Frustrating spins 1/2 on a 10-site fragment of the face-centred cubic lattice

All 10 sites have spin s = 1/2. H = Σ J Sᵢ·Sⱼ over 21 bonds:
J = 4 on 2–4, 3–7, 4–5, 4–8, 6–7, 7–9
J = −1 on 1–2, 1–3, 2–3, 2–5, 3–6, 5–8, 6–9, 8–9, 8–10, 9–10
J = x on 2–6, 3–5, 5–6, 5–9, 6–8
As x rises from 0, bound the first point x* at which the ground state's total spin changes.

Bounds are rounded outwards (lower ones down, upper ones up), and the intercepts and slopes of the states' lines are rounded up. Percentages come from the printed bounds.

Write H = A + xB. For x ≤ 0, Lieb–Mattis applies to the sublattices {1,2,3,5,6,8,9,10} and {4,7}, of spins 8×1/2 = 4 and 2×1/2 = 1, so S = 3. Let E be the lowest energy with S = 3, and F that of the other 5 sectors. Certified diagonalization (<0.1 s) gives, at x = 0:
S | multiplets | energy ≥ | slope ⟨B⟩ ≤
0 | 42 | −10.615 | −1.611
1 | 90 | −10.867 | −0.999
2 | 75 | −11.541 | 0.856
3 | 35 | −12.225 | 0.908
4 | 9 | −4.430 | 1.250
5 | 1 | 3.499 | 1.251

Split B into solvable pieces, with S(…) summing spins:
  0.5 S₅·S(3,6,9) ≥ −0.5×(1/2)×(3/2 + 1) = −0.625; likewise S₆·S(2,5,8)
  0.5 S₅·S(3,9) ≥ −0.5×(1/2)×(1 + 1) = −0.5; likewise S₆·S(2,8)
Pairs in several pieces get their full J: 2×0.5 = 1 on 2–6, 5–6 (and pairs equivalent by symmetry). So B ≥ −2×0.625 − 2×0.5 = −2.25. By Weyl, F ≥ −11.541 − 2.25x while E's state at x = 0 gives E ≤ −12.224 + 0.908x, so x* ≥ 0.683/3.158 ≥ 0.216.

E and F are concave, so they lie above their chords and below their states' lines ⟨A⟩ + x⟨B⟩. The spin holds while one of E's lines is under F's chords, and has changed once one of F's lines is under E's chords. A coarse scan first finds the spin changed at x = 0.5, so start there.
x = 0.5: E ≥ −11.794 with line −12.2 + 0.815x, and F ≥ −11.813 (S = 2) with line −11.215 − 1.195x.
  −12.2 + 0.815x minus F's chord is −0.659 at 0 and 0.0205 at 0.5, so x* ≥ 0.5×0.659/0.6795 ≥ 0.4849.
  −11.215 − 1.195x minus E's chord is 1.01 at 0 and −0.0185 at 0.5, so x* ≤ 0.5×1.01/1.0285 ≤ 0.4911.
x = 0.488: E ≥ −11.803 with line −12.2017 + 0.8172x, and F ≥ −11.7986 (S = 2) with line −11.2161 − 1.1934x.
  [0, 0.488] is safe: at worst, at 0.488, −11.802 < −11.799.
  −12.2017 + 0.8172x minus F's chord is −0.0043064 at 0.488 and 0.0199 at 0.5, so x* ≥ 0.488 + 0.012×0.0043064/0.0242064 ≥ 0.4901.
  −11.2161 − 1.1934x minus E's chord is 0.0045208 at 0.488 and −0.0188 at 0.5, so x* ≤ 0.488 + 0.012×0.0045208/0.0233208 ≤ 0.4904.

So 0.4901 ≤ x* ≤ 0.4904. The width is 0.061% of the lower end, and Weyl's bound reached 44% of that end. To first order in x, S = 0 would cross at (−10.615 + 12.225)/(0.908 + 1.611) ≈ 0.639. Classical spins start to cant near 0.406. Further diagonalization finds a ground state with S = 2 at x = 0.492, 0.5 and 1; S = 0 at x = 1.5, 2 and 3; S = 1 at x = 5 and 10.